Building the Kantorovich potential of four electrons on 8 sites of a kagome lattice

A finite lattice model has four electrons, at most one per site. Along two unit vectors at 60°, the sites are A (0,0), B (0,1), C (1,1), D (2,1), E (3,1), F (0,2), G (2,2), H (0,3):

  A
   B C D E
    F   G
     H

The Coulomb pair energy 120/r is rounded to w = 120, 69, 60, 45, 40, 35, 33 at squared distances r² = 1, 3, 4, 7, 9, 12, 13. The mean occupations are ρ = A 0.2, B 0.6, C 0.8, D 0.6, E 0.2, F 0.6, G 0.6, H 0.4. A plan is a mixture of configurations (lists of occupied sites) with these means, and V is the least mean repulsion of any plan. No quantum state with these occupations has less.

The pair energies are
    B   C   D   E   F   G   H
A 120  69  45  33  60  35  40
B     120  60  40 120  45  60
C         120  60 120  69  69
D             120  69 120  60
E                  45 120  45
F                      60 120
G                          69

Given any potential u on the sites, call a configuration's repulsion minus its sum of u its net energy. If c is the lowest of the 70 net energies, averaging gives V ≥ c + Σ u_i ρ_i. Start from the Fermi–Amaldi potential, 3/4 of Σ_{j≠i} w_ij ρ_j, rounded: u = A 175, B 215, C 233, D 227, E 201, F 236, G 187, H 193. The lowest is ACEH, with c = 316 − 175 − 233 − 201 − 193 = −486, so V ≥ −486 + 857.8 = 371.8.

If every lowest configuration has at most k electrons in a set S, but ρ(S) > k, raising u on S by δ gains δ(ρ(S) − k), until a fuller configuration ties. Each step scans many sets for an S with a large gain. It lists the configurations that are lowest, then one that ties with them soonest and its present net energy.
1. S = BCDG has ρ = 2.6 but gets 1 from ACEH. BDEH has 2 there, at 385 − 215 − 227 − 201 − 193 = −451, so δ = 35. Now u = (175, 250, 268, 262, 201, 236, 222, 193), c = −521, V ≥ 427.8.
2. S = CDF has ρ = 2 but gets 1 from ACEH, BDEH. ADFG has 2 there, at 389 − 175 − 262 − 236 − 222 = −506, so δ = 15. Now u = (175, 250, 283, 277, 201, 251, 222, 193), c = −536, V ≥ 442.8.
3. S = CDEFGH has ρ = 3.2 but gets 3 from ACEH, ADFG, BDEH. CEFG has 4 there, at 474 − 283 − 201 − 251 − 222 = −483, so δ = 53. Now u = (175, 250, 336, 330, 254, 304, 275, 246), c = −695, V ≥ 453.4.
4. S = BCDG has ρ = 2.6 but gets at most 2 from ACEH, ADFG, BDEH, CEFG. BDGH has 3 there, at 414 − 250 − 330 − 275 − 246 = −687, so δ = 8. Now u = (175, 258, 344, 338, 254, 304, 283, 246), c = −711, V ≥ 458.2.
5. S = ABCF has ρ = 2.2 but gets at most 2 from ADFG, BDEH, BDGH, CDFG, CEFG. ACFG has 3 there, at 413 − 175 − 344 − 304 − 283 = −693, so δ = 18. Now u = (193, 276, 362, 338, 254, 322, 283, 246), c = −747, V ≥ 461.8.
6. S = ABCD has ρ = 2.2 but gets at most 2 from ACFG, ADFG, CDFG, CEFG. ACDH has 3 there, at 403 − 193 − 362 − 338 − 246 = −736, so δ = 11. Now u = (204, 287, 373, 349, 254, 322, 283, 246), c = −769, V ≥ 464.
7. S = B has ρ = 0.6 but gets none from ACDH, ACFG, ADFG, CDFG. BDFG has 1 there, at 474 − 287 − 349 − 322 − 283 = −767, so δ = 2. Now u = (204, 289, 373, 349, 254, 322, 283, 246), c = −769, V ≥ 465.2.
8. S = BC has ρ = 1.4 but gets at most 1 from ACDH, ACFG, ADFG, BDFG, CDFG. BCDH has 2 there, at 489 − 289 − 373 − 349 − 246 = −768, so δ = 1. Now u = (204, 290, 374, 349, 254, 322, 283, 246), c = −770, V ≥ 465.6.

The lowest configurations can now be mixed into ρ, and such a plan attains the bound:
probability | configuration | repulsion | sum of u
0.2 | ACFG | 69 + 60 + 35 + 120 + 69 + 60 = 413 | 1183
0.2 | BCDH | 120 + 60 + 60 + 120 + 69 + 60 = 489 | 1259
0.2 | BCEH | 120 + 40 + 60 + 60 + 69 + 45 = 394 | 1164
0.2 | BDFG | 60 + 120 + 45 + 69 + 120 + 60 = 474 | 1244
0.2 | CDFG | 120 + 120 + 69 + 69 + 120 + 60 = 558 | 1328
Hence V = 0.2·413 + 0.2·489 + 0.2·394 + 0.2·474 + 0.2·558 = 465.6, which is 106.16 below the mean field, Σ_{i<j} w_ij ρ_i ρ_j = 571.76. Relative to that 106.16, the gap was 88% initially, 21% after step 2, 7.0% after step 4, 1.5% after step 6 and 0.38% after step 7.

Since c doesn't depend on ρ, the same u is a tangent bound for every other density:
charge moved | tangent bound | exact | an optimal plan
0.2 from A to E | 465.6 + 0.2·50 = 475.6 | 475.6 | 0.4 BCEH + 0.4 CDFG + 0.2 BDFG
0.2 from C to D | 465.6 − 0.2·25 = 460.6 | 460.6 | 0.4 BDFG + 0.2 ACDH + 0.2 BCEH + 0.2 CDFG
0.2 from E to G | 465.6 + 0.2·29 = 471.4 | 473.2 | 0.2 ACFG + 0.2 BCDH + 0.2 BCGH + 0.2 BDFG + 0.2 CDFG
0.2 from H to F | 465.6 + 0.2·76 = 480.8 | 487.8 | 0.2 ACFG + 0.2 BCDH + 0.2 BCEF + 0.2 BDFG + 0.2 CDFG